Sturmian bounds for H₈⁷⁺ as a hexagonal bipyramid

Nuclei 1–6 (charge 1) are at height z = 0, 2.5 from the z axis, at azimuths 0°, 60°, …, 300°; nucleus 7 (charge 1) is at (0,0,2.5); nucleus 8 (charge 1) is at (0,0,−2.5). They are held fixed. An electron in ℝ³, at distances r₁, …, r₈ from them, has H = −½Δ − 1/r₁ − … − 1/r₈ in atomic units. We enclose its ground energy E.

Bounds are rounded outwards (lower ones down, upper ones up), and the ratios Mv/v up for E's lower bound and down for its upper one. Gaps and percentages of −E come from the printed bounds.

The point group D₆h makes the sites within {1–6} and {7,8} equivalent. The table gives the distances Rᵢⱼ, the potential of the other charges Zⱼ, and ⟨H⟩ (rounded up) in each nucleus's own 1s orbital. Distances, overlaps and matrices are shown rounded, but used unrounded.
site | to 1 | to 2 | to 3 | to 4 | to 5 | to 6 | to 7 | to 8 | Σ Zⱼ/Rᵢⱼ | 1s energy
1 | 0 | 2.5 | 4.33 | 5 | 4.33 | 2.5 | 3.54 | 3.54 | 2.03 | −2.50
7 | 3.54 | 3.54 | 3.54 | 3.54 | 3.54 | 3.54 | 0 | 5 | 1.90 | −2.39
Site 1 gives E ≤ −2.50, and merging all 8 units of charge gives E ≥ −32.

In the inner product of −½Δ + k²/2, k/rᵢ = Σₙ Pᵢₙ/n, where Pᵢₙ projects on the n² Sturmians of shell n about site i (hydrogen orbitals, all with exponent k). So H ≥ −k²/2 exactly when K = Σ ZᵢPᵢₙ/n is at most k (Birman–Schwinger). Past shell N, replacing 1/n by 1/(N+1) raises K and gives a lower bound on E, while replacing it by 0 gives an upper bound. As Σₙ Pᵢₙ = 1, either leaves a finite matrix.

For N = 1, K ≤ 4 + ½Σ ZᵢPᵢ₁, and that sum's nonzero eigenvalues are those of Mᵢⱼ = S(Rᵢⱼ)Zⱼ, with the overlap S(R) = (1+kR)e^(−kR). For a positive v, the top one lies between the least and greatest (Mv)ᵢ/vᵢ (Collatz–Wielandt). At k = 4.6, S(2.5) = 0.00013 and the rest are under 0.0005. With v = 1 the greatest ratio is 1.001. So K ≤ 4 + 1.001/2 ≤ 4.6, and E ≥ −10.58.
For the upper bound, K ≥ Σ ZᵢPᵢ₁. At k = 1.35, S(2.5) = 0.150, S(3.54) = 0.049, S(4.33) = 0.020 and S(5) = 0.0091. Here are M, with its columns summed over equivalent sites, and a v:
M | 1–6 | 7,8 | v | Mv/v
1 | 1.348 | 0.098 | 2 | 1.396
7 | 0.293 | 1.009 | 1 | 1.594
So K reaches 1.396 ≥ 1.35, and E ≤ −0.91125.

For N = 2, K ≤ 8/3 + Σ Zᵢ(2Pᵢ₁/3 + Pᵢ₂/6). The ground state is positive, hence symmetric, which leaves 6 functions: the 1s, the 2s and the 2p that points away from the centroid, each summed over equivalent sites and divided by the root of their number. With w = kR, overlaps along a bond are e^(−w) times −2w²/3 (1s, 2s), 1+w−2w²/3+w³/3 (2s, 2s), 2w(1+w)/3 (1s, facing 2p), w(1+w−w²)/3 (2s, facing 2p), 1+w−w³/3 (parallel 2pσ) and 1+w+w²/3 (2pπ). At k = 3.4, let G be the Gram matrix, and d be 3.4 − 8/3 divided by 2Zᵢ/3 or Zᵢ/6. Then G ≤ diag(d) proves K ≤ k.
G | 1s on 1–6 | 2s on 1–6 | 2p on 1–6 | 1s on 7,8 | 2s on 7,8 | 2p on 7,8 | d
1s on 1–6 | 1.004 | −0.020 | −0.011 | 0.0003 | −0.002 | −0.002 | 1.1
2s on 1–6 | −0.020 | 1.068 | 0.037 | −0.002 | 0.010 | 0.008 | 4.4
2p on 1–6 | −0.011 | 0.037 | 1.031 | −0.002 | 0.008 | 0.007 | 4.4
1s on 7,8 | 0.0003 | −0.002 | −0.002 | 1.000 | −8×10⁻⁶ | −8×10⁻⁶ | 1.1
2s on 7,8 | −0.002 | 0.010 | 0.008 | −8×10⁻⁶ | 1.000 | 6×10⁻⁵ | 4.4
2p on 7,8 | −0.002 | 0.008 | 0.007 | −8×10⁻⁶ | 6×10⁻⁵ | 1.000 | 4.4
diag(d) − G has the positive pivots 0.0961, 3.33, 3.37, 0.100, 3.40 and 3.40, so E ≥ −5.78.

More shells, with k tuned, give these bounds in interval arithmetic. Only functions invariant under D₆h are needed, as the ground state is positive.
N | functions | tail 8/(N+1) | lower | upper | gap/(−E) | time
1 | 2 | 4 | −10.2 | −0.9 | 321% | 10 ms
2 | 6 | 8/3 | −5.57 | −1.40 | 144% | 10 ms
3 | 13 | 2 | −3.85 | −1.93 | 66% | 20 ms
4 | 23 | 8/5 | −3.17 | −2.41 | 26% | 10 ms
6 | 55 | 8/7 | −2.931 | −2.833 | 3.4% | 20 ms
8 | 109 | 8/9 | −2.908 | −2.877 | 1.1% | 20 ms
12 | 302 | 8/13 | −2.8993 | −2.8914 | 0.27% | 90 ms
16 | 645 | 8/17 | −2.8976 | −2.8942 | 0.12% | 0.4 s
20 | 1179 | 8/21 | −2.8970 | −2.8952 | 0.062% | 1.6 s
From N = 12 to 20 the gap falls like N^−2.9. The upper bound passes site 1's −2.50 by N = 6. An uncertified Ritz calculation in 380 Gaussians gives −2.8963.

A cut only misprices the weight beyond it. Here, uncertified, are the N = 20 trial state's weights ⟨Pᵢₙ⟩ in percent, the Gaussians' ⟨1/rᵢ⟩ = −∂E/∂Zᵢ, and the same derivative of the N = 2 lower bound.
site | n=1 | 2 | 3 | 4 | 5 | 6 | n>6 | ⟨1/rᵢ⟩ | at N=2
1 | 6.1 | 11.3 | 19.0 | 24.2 | 19.8 | 10.9 | 8.7 | 0.419 | 1.47
7 | 2.8 | 7.0 | 17.4 | 29.7 | 27.6 | 11.0 | 4.5 | 0.369 | 1.11
So ⟨−½Δ⟩ ≈ −2.896 + 6×0.419 + 2×0.369 ≈ 0.36. Cutting only some sites from 16 shells to 2 drops the lower bound from −2.898 to −4.734 for {1–6} (63% of −E) and −3.214 for {7,8} (11%).

Changing the charge of {1–6}, at N = 16:
charge | E
0.25 | [−1.1977, −1.1944]
0.5 | [−1.7175, −1.7153]
0.75 | [−2.2865, −2.2847]
1 | [−2.8976, −2.8942]
1.25 | [−3.5465, −3.5384]
1.5 | [−4.237, −4.217]
E is concave in it, with slope −6⟨1/r₁⟩. So the chords from 1 to 0.75 and 1.25 prove 0.40 ≤ ⟨1/r₁⟩ ≤ 0.435.